Three to six bosons with a Gaussian well and Coulomb repulsion in two dimensions: energy bounds

N bosons move in the two-dimensional continuum at zero total momentum, with H = Σpᵢ²/2m + Σv(rᵢⱼ) and
v(r) = −10 exp(−r²) + 1.5/r.
Units are ħ = m = 1. Bound the ground-state energy E for N = 3 to 6, and decide which clusters are stable.

Bounds and ranges are rounded outwards (lower ends down, upper ends up), with pair levels and h's gap to the continuum rounded down, and ⟨h⟩ and its terms up. Percentages come from the printed numbers, and those after ≤ are rounded up.

Pair bounds. E is at least the number of pairs times the lowest level of h = −a∇² + v. Dropping each pair's overall motion gives a = 1/(N − 1); the Hall–Post identity Σ(pᵢ − pⱼ)² = NΣpᵢ² − (Σpᵢ)² drops nothing and gives a = 2/N. From above, exp(−Σrᵢⱼ²/2Ns) gives each pair ⟨h⟩ = a/2s − 10/(1 + 2s) + 1.5 √(π/2)/√s. Percentages are gaps to the best upper bound, relative to its size.

N = 3. With a = 0.5, E ≥ 3 × (−2.235) = −6.705 (19%); with a ≈ 0.6667, E ≥ 3 × (−1.933) = −5.799 (2.8%, 0.02 s). At s = 0.37, E ≤ 3 × (0.9010 − 2.6564) = −5.2662; a function of Σrᵢⱼ² reaches −5.3960.

N = 4. With a ≈ 0.3333, E ≥ 6 × (−2.620) = −15.720 (23%); with a = 0.5, E ≥ 6 × (−2.235) = −13.410 (5.0%, 0.02 s). At s = 0.33, E ≤ 6 × (0.7576 − 2.7514) = −11.9628; a function of Σrᵢⱼ² reaches −12.1417.

N = 5. With a = 0.25, E ≥ 10 × (−2.87) = −28.70 (25%); with a = 0.4, E ≥ 10 × (−2.46) = −24.60 (7.2%, 0.02 s). At s = 0.306, E ≤ 10 × (0.6536 − 2.8049) = −21.5130; a function of Σrᵢⱼ² reaches −21.7686.

N = 6. With a = 0.2, E ≥ 15 × (−3.04) = −45.60 (26%); with a ≈ 0.3333, E ≥ 15 × (−2.62) = −39.30 (8.6%, 0.01 s). At s = 0.29, E ≤ 15 × (0.5748 − 2.8380) = −33.9480; a function of Σrᵢⱼ² reaches −34.3056.

Upper bounds from sums of K Gaussians exp(−Σcᵢⱼrᵢⱼ²), symmetrized as needed:
system | K | E ≤ | gap to the best lower bound | time
N = 3 | 1 | −5.266 | 9.4% | 0.02 s
N = 3 | 4 | −5.610 | 3.3% | 0.1 s
N = 3 | 12 | −5.642 | 2.8% | 0.4 s
N = 3 | 32 | −5.642 | 2.8% | 2.5 s
N = 4 | 1 | −11.96 | 11% | 0.02 s
N = 4 | 4 | −12.74 | 5.2% | 0.3 s
N = 4 | 10 | −12.77 | 5.0% | 1.9 s
N = 4 | 24 | −12.77 | 5.0% | 8.9 s
N = 5 | 1 | −21.51 | 13% | 0.03 s
N = 5 | 2 | −22.76 | 8.0% | 0.6 s
N = 5 | 6 | −22.92 | 7.3% | 6.1 s
N = 5 | 14 | −22.95 | 7.2% | 30 s
N = 6 | 1 | −33.95 | 15% | 0.1 s
N = 6 | 2 | −35.87 | 9.5% | 6.1 s
N = 6 | 4 | −36.13 | 8.8% | 34 s
N = 6 | 7 | −36.18 | 8.6% | 93 s
Temple's inequality is not used, as it needs ⟨H²⟩, which for this potential and these states diverges.

Uncertified moments, in h's lowest level / in the last trial state:
N | ⟨T⟩ | rms r | R: probability of r < R
3 | 3.277 / 3.134 | 0.8367 / 0.8417 | 0.32: 0.101 / 0.109; 0.7: 0.499 / 0.494; 1.4: 0.944 / 0.941
4 | 6.045 / 5.479 | 0.7741 / 0.7886 | 0.31: 0.099 / 0.115; 0.66: 0.498 / 0.490; 1.3: 0.950 / 0.941
5 | 9.425 / 8.110 | 0.7351 / 0.7570 | 0.31: 0.101 / 0.125; 0.64: 0.504 / 0.494; 1.2: 0.946 / 0.927
6 | 13.37 / 10.94 | 0.7079 / 0.7359 | 0.31: 0.102 / 0.132; 0.62: 0.501 / 0.489; 1.2: 0.960 / 0.938
Dividing ⟨h⟩'s excess by h's even-parity gap bounds the chance that a pair is outside that level: (−1.8806 + 1.933)/1.932 ≤ 2.8% for N = 3, (−2.1283 + 2.235)/2.234 ≤ 4.8% for N = 4, (−2.295 + 2.46)/2.45 ≤ 6.8% for N = 5 and (−2.412 + 2.62)/2.61 ≤ 8.0% for N = 6.

Results. Two particles have energy in [−1.4672, −1.4671]. For N = 3, −5.799 ≤ E ≤ −5.642: it is 4.17 to 4.34 below its lowest break-up threshold. For N = 4, −13.410 ≤ E ≤ −12.77: it is 6.97 to 7.77 below its lowest break-up threshold. For N = 5, −24.60 ≤ E ≤ −22.95: it is 9.5 to 11.9 below its lowest break-up threshold. For N = 6, −39.30 ≤ E ≤ −36.18: it is 11.5 to 16.4 below its lowest break-up threshold.